He⁺ in an anisotropic trap, m = 1: a short moment bootstrap, with its complete proof

An electron moves at distance r from a charge 2 fixed at the origin, and at distance ρ from the z axis. A harmonic trap centred on the origin has frequency 0.6 along z and 0.2 across. E is the lowest level with angular momentum 1 about the z axis. In atomic units
  H = −∇²/2 + V, with V = −2/r + ρ²/50 + 9z²/50.
A large variational calculation gives a computed E, which guides the searches but is not used in the proofs. The task is to bound E from both sides without a basis set, by a proof that can be checked by hand.

The configurations are 0 ≤ ρ ≤ r, and V = −2/r + 9r²/50 − 4ρ²/25. The lowest state is unique and has no nodes beyond those that its symmetry forces, so it is χ times a function of r and ρ, where χ = x + iy. As ∇²χ = 0, ∇²(χf) = χΔf, where Δf = ∇²f + 2∇χ·∇f/χ. Then
  |∇r|² = 1, |∇ρ|² = 1, ∇r·∇ρ = ρ/r, Δr = 4/r, Δρ = 3/ρ.

Let ψ be the lowest state, ⟨X⟩ the mean of X with weight |ψ|², and g = ∇ ln(ψ/χ). For any function f, ⟨f(H − E)⟩ = 0, which after integrating by parts reads
  ⟨f|g|²/2 + f(V − E) − Δf/4⟩ = 0.
For any vector field Y, integrating by parts gives
  ⟨Y·g + div Y/2⟩ = 0,
where div includes the weight |χ|², so that div(h∇v) = ∇h·∇v + hΔv. Here Y and ∇f must stay bounded near the charges, have no jumps, and grow at most like a power, so that no boundary term is left. The bootstrap keeps a few of these identities, forgets that they come from a wave function, and allows any probability distribution of the configuration and of g that satisfies them. The bound is the lowest energy of any allowed distribution. An identity that this distribution already satisfies can't improve it alone. One that it violates may not either, if other distributions tie with it. To prove a bound, add the identities with multipliers, so that f and Y become sums, and κ multiplies the virial theorem, ⟨|g|²/2 − V′/2⟩ = 0, where V′ is the derivative of V with respect to a dilation, which multiplies each term by its degree in length. Completing the square in g gives
  ⟨f(V − E) − κV′/2 − Δf/4 + div Y/2 − |Y|²/(2(f + κ))⟩ ≤ 0, provided that f ≥ 0 and f + κ ≥ 0.
So if the function in these brackets is nowhere negative with E₀ in place of E, then (E − E₀)⟨f⟩ ≥ 0, and E ≥ E₀. “Proved” means that this was verified rigorously for all configurations by Bernstein subdivision. Proved bounds are rounded outwards. Limits are for ε → 0⁺, and a vanishing probability can still add to a mean that is large there. The distributions are rounded, so they meet even the kept identities only to within about 3% of their terms.

Each round scans a list of 11 simple identities for single additions, taking each f with its matching Y. It also looks for groups, by adding all the identities up to some degree and, if they gain, dropping the least useful in turn. It sets aside additions that gain too little, are numerically doubtful, or would bring more than 6 new identities or 9 in all. Of the rest it keeps the one with the largest estimate of ln(old gap/new gap)/(n + 1), even if another has a better bound. Here n is the number of identities added, and the gap is to the computed E. Any other additions shown are picked afterwards, and only if their bounds are worse and don't nearly tie. The tests on the distributions also come afterwards, and play no part in the choice.

Start with (1) and (2):
  (1) f = 1: ⟨|g|²⟩/2 − 2⟨1/r⟩ + 9⟨r²⟩/50 − 4⟨ρ²⟩/25 − E = 0.
  (2) Y = ∇r: ⟨∇r·g⟩ + 2⟨1/r⟩ = 0.
With f = 1 and Y = 1.1∇r, E ≥ −0.43 is proved.
The allowed distribution with the lowest energy is about this one (computed), which no wave function has:
  probability 1 at r = 1.8, ρ = 1.8 (perpendicular to the axis), with g = −1.1∇r

Round 1. Some of the candidate identities, tested on this distribution with E = −0.43:
  (3) Y = ρ∇ρ: ⟨ρ∇ρ·g⟩ + 2 = 0.
    Here the left side is −1.98 + 2.00 ≈ 0.02.
  (4) Y = r∇r: ⟨r∇r·g⟩ + 5/2 = 0.
    Here the left side is −1.98 + 2.50 ≈ 0.52.
  (5) f = r: ⟨r|g|²⟩/2 − ⟨1/r⟩ − 2 + 9⟨r³⟩/50 − 4⟨rρ²⟩/25 − E⟨r⟩ = 0.
    Here the left side is 1.09 − 0.56 − 2.00 + 1.05 − 0.93 + 0.77 ≈ −0.58.
Adding identities to those kept so far would give (computed):
  (3): no gain (meaning under about 1% of what is left to gain)
  (4): E ≥ −0.394
  (4) and (5): E ≥ −0.394
  (3) and (4): E ≥ −0.312
Keep (3) and (4). The optimum is near f = 1 and Y = (1.01 + 0.266r)∇r − 0.181ρ∇ρ.
The search goes on, and adds identities in two more rounds. A short proof is then sought for each round in turn, from the last back, and this is the latest round that gives one. The best bound proved along the way, by Bernstein subdivision, is E ≥ −0.264, with f = 1 + 0.287r + 0.004r², Y = (1.2478 + 0.4056r + 0.205r²)∇r + (−0.0557ρ − 0.16rρ)∇ρ and κ = 0.18.

For a short proof, settle for E₀ = −0.32. Try larger and larger scales for the multipliers, rounding them to whole numbers one at a time and optimizing the rest again. The shortest proof found has f = 11 and Y = (11 + 3r)∇r − 2ρ∇ρ. Then
  Δf = 0
  div Y = 44/r + 7
  |Y|² = (11 + 3r)² − 4ρ²(11 + 3r)/r + 4ρ²
  U = f(V − E₀) − Δf/4 + div Y/2 = 7.02 + 1.98r² − 1.76ρ²
No term of f is negative, so it remains to show that 2fU ≥ |Y|². Multiply by D = 25r, which is positive:
  2DU = 351r + 99r³ − 88rρ²
  D|Y|² = 3025r + 1650r² − 1100ρ² + 225r³ − 200rρ²
  N = D(2fU − |Y|²) = 836r − 1650r² + 1100ρ² + 864r³ − 768rρ²
Put ρ = rv, with r ≥ 0 and 0 ≤ v ≤ 1. Then
  N = 2rN₁
  N₁ = 418 − 825r + 432r² + 550rv² − 384r²v²
    Its terms come closest to cancelling near r = 3, v² = 1, so try simple squares, including some that are small there, and choose among them by linear programming:
    = 415(1 − r)²(1 − v²) + 46v²(3 − r)² + r(1 − v²)(4 + 15r) + 3 + r + 2r² + v²
In the final forms, every term is a product of squares and of factors that are nonnegative in the allowed ranges, so N ≥ 0 everywhere, and E ≥ −0.32.

For an upper bound, try ψ = χP exp(−S), with S = αr and P a polynomial. With the parameters optimized (computed), a constant polynomial gives −0.2251.
For one more term in it, eight candidates are tried. The best, and a few of those that do clearly worse, would give:
  r² − ρ²: −0.2518
  r⁴: −0.2325
  r²: −0.2396
  ρ²: −0.2434
Keep r² − ρ².
The other seven are tried for the next term, and are listed in the same way:
  r⁴: −0.2519
  r³: −0.2521
  r²: −0.2520
  ρ⁴: −0.2528
  r: −0.2593
Keep r.

Take S = 3r/2 and P = 7 − 2(r² − ρ²) + 5r. By the variational principle E ≤ ⟨WP² + |∇P|²/2⟩/⟨P²⟩, where ⟨X⟩ is now the mean of X with weight |χ|² exp(−2S). Here
  W = V + ΔS/2 − |∇S|²/2 = 1/r − 9/8 + 9r²/50 − 4ρ²/25
  P² = 49 + 70r − 3r² + 28ρ² − 20r³ + 20rρ² + 4r⁴ − 8r²ρ² + 4ρ⁴
  |∇P|²/2 = 25/2 − 20r + 20ρ²/r + 8r² − 8ρ²
Averaged over directions with weight |χ|², ρ² → 4r²/5, ρ⁴ → 24r⁴/35 and ρ⁶ → 64r⁶/105. The radial integral has the weight r⁴, with r from 0 to ∞. Every integrand is then a polynomial times an exponential, and ∫rⁿ exp(−kr) = n!/kⁿ⁺¹.
With the exact means, ⟨P²⟩ = 619/3 and ⟨WP² + |∇P|²/2⟩ ≈ −53.363, which proves E ≤ −0.2586.

Together, −0.32 ≤ E ≤ −0.2586, a window of 0.0614.